13 repelling beads joined by 16 springs into two beads bridged by strands of 2, 3, 3, 4 and 4 springs

Classical beads a to m move in a plane. Each of the springs ab, aj, bc, bf, bh, bm, cd, de, dg, di, dk, ef, gh, ij, kl, lm has the energy r²/2, and each of the 78 pairs of beads adds −ln r, r being their distance. Springs can cross. Enclose the lowest energy E₀.

Bounds are rounded outwards (lower ones down, upper ones up), the best c down, and energies in other dimensions up. Unless stated otherwise, gaps come from the printed bounds.

For any w > 0, −ln r ≥ m(w) − wr²/2 with m = (1 + ln w)/2, and equality at w = 1/r². Giving each pair a weight w leaves Σ m(w) plus a quadratic form in the positions, with the matrix Ω = L − L(w), where L is the springs' graph Laplacian and L(w) that of the weights. So Ω ⪰ 0 proves E₀ ≥ Σ m(w).

Equal weights. The degrees are 2, 5, 2, 5, 2, 2, 2, 2, 2, 2, 2, 2, 2, and det(λ − L) = λ(λ − 1)(λ − 2)(λ − 3)(λ² − 4λ + 2)(λ³ − 10λ² + 27λ − 20)(λ⁴ − 12λ³ + 45λ² − 62λ + 26). Its lowest nonzero root, 0.5858, must cover the eigenvalue 13w of L(w), so w = 0.04506 (rounded down) and E₀ ≥ −81.90.

Paths. There are 16, 31, 28, 3 pairs at graph distances D = 1, 2, 3, 4. Try w = c/D². By Cauchy–Schwarz a pair's r² is at most D times the sum of r² along a shortest path, so it loads each spring there by c/D, shared equally among such paths. The loads, divided by c, are
ab bm di dk: 1 + 5/2 + (15/2)/3 + (3/2)/4 = 6.375
bf bh de dg: 1 + 5/2 + 5/3 = 5.1667
bc cd: 1 + 5/2 + 3/3 + (2/3)/4 = 4.6667
aj ij kl lm: 1 + 2/2 + (9/2)/3 + (7/6)/4 = 3.7917
ef gh: 1 + 2/2 + 5/3 = 3.6667
Loads up to 1 keep Ω ⪰ 0, so c ≈ 0.1569. The unrounded c gives m ≈ −0.42619, −1.11934, −1.52480, −1.81249 and E₀ ≥ −89.66. Testing Ω directly allows c = 0.2483, for −71.74.

Free weights. E is convex in the Gram matrix of the beads, so its minimum in 12 dimensions is easy to find, and its unrounded distances give the best w, here rounded down.
pairs | D | r | w | m | r in 2D
ab bm di dk | 1 | 2.854 | 0.122 | −0.5519 | 2.79–3.31
aj ij kl lm | 1 | 1.845 | 0.293 | −0.1138 | 1.59–1.86
bc cd | 1 | 1.599 | 0.39 | 0.0292 | 1.04
bf bh de dg | 1 | 2.318 | 0.186 | −0.3410 | 1.96–2.76
ef gh | 1 | 1.612 | 0.384 | 0.0214 | 1.30
ac ci ck cm | 2 | 3.290 | 0.0923 | −0.6914 | 2.99–3.48
af ah ei ek fm gi gk hm | 2 | 4.160 | 0.0577 | −0.9262 | 3.39–4.60
ai km | 2 | 2.716 | 0.135 | −0.5012 | 2.21
am ik | 2 | 5.049 | 0.0392 | −1.1195 | 6.10
bd | 2 | 2.514 | 0.158 | −0.4226 | 2.08
be bg df dh | 2 | 3.070 | 0.106 | −0.6222 | 1.59–3.77
bj bl dj dl | 2 | 4.289 | 0.0543 | −0.9566 | 3.98–4.96
ce cf cg ch | 2 | 2.789 | 0.128 | −0.5279 | 2.00–2.82
eg fh | 2 | 3.488 | 0.0821 | −0.7499 | 4.71
ad bi bk dm | 3 | 3.869 | 0.0667 | −0.8538 | 3.01–4.30
ae ag em fi fk gm hi hk | 3 | 4.657 | 0.0461 | −1.0385 | 2.17–5.18
al il jk jm | 3 | 6.332 | 0.0249 | −1.3464 | 7.26–7.74
cj cl | 3 | 4.195 | 0.0568 | −0.9341 | 4.37
eh fg | 3 | 3.843 | 0.0677 | −0.8463 | 4.00–5.64
ej el fj fl gj gl hj hl | 3 | 5.287 | 0.0357 | −1.1663 | 4.02–5.49
ak im | 4 | 5.734 | 0.0304 | −1.2467 | 5.99–6.95
jl | 4 | 7.267 | 0.0189 | −1.4843 | 8.75
Ω has the diagonal 0.989, 3.382, 0.225, 3.382, 0.767, 0.767, 0.767, 0.767, 0.989, 1.037, 0.989, 1.037, 0.989, and exact elimination finds only the positive pivots 0.989, 2.60, 0.109, 0.368, 0.539, 0.009, 0.489, 0.005, 0.473, 0.002, 0.01, 0.01. So E₀ ≥ −61.67. Weights of 14 digits (0.01 s) give −61.61, and with the best of 150 descents in 2D,
−61.61 ≤ E₀ ≤ −57.83.

Relative to the spring energy, which the virial theorem fixes at 39, the gap is 62% with equal weights, 82% with paths, 36% with the best c and 9.7% with free weights. The relaxed optimum spans 5 dimensions (numerically), with Σx² = 51.9, 21.4, 13.1, 12.2, 1.31 along its principal axes. The trial has Σx² = 77.4, 29.0. Of the gap, from unrounded values, 6.3% is the quadratic form Ω, and the tangents lose 93.7%, led by the rows of ae (21.0%), be (18.0%) and bc (7.6%). The best energies found in 1D (−36.56) and in 3D (−60.79) obey the same bound.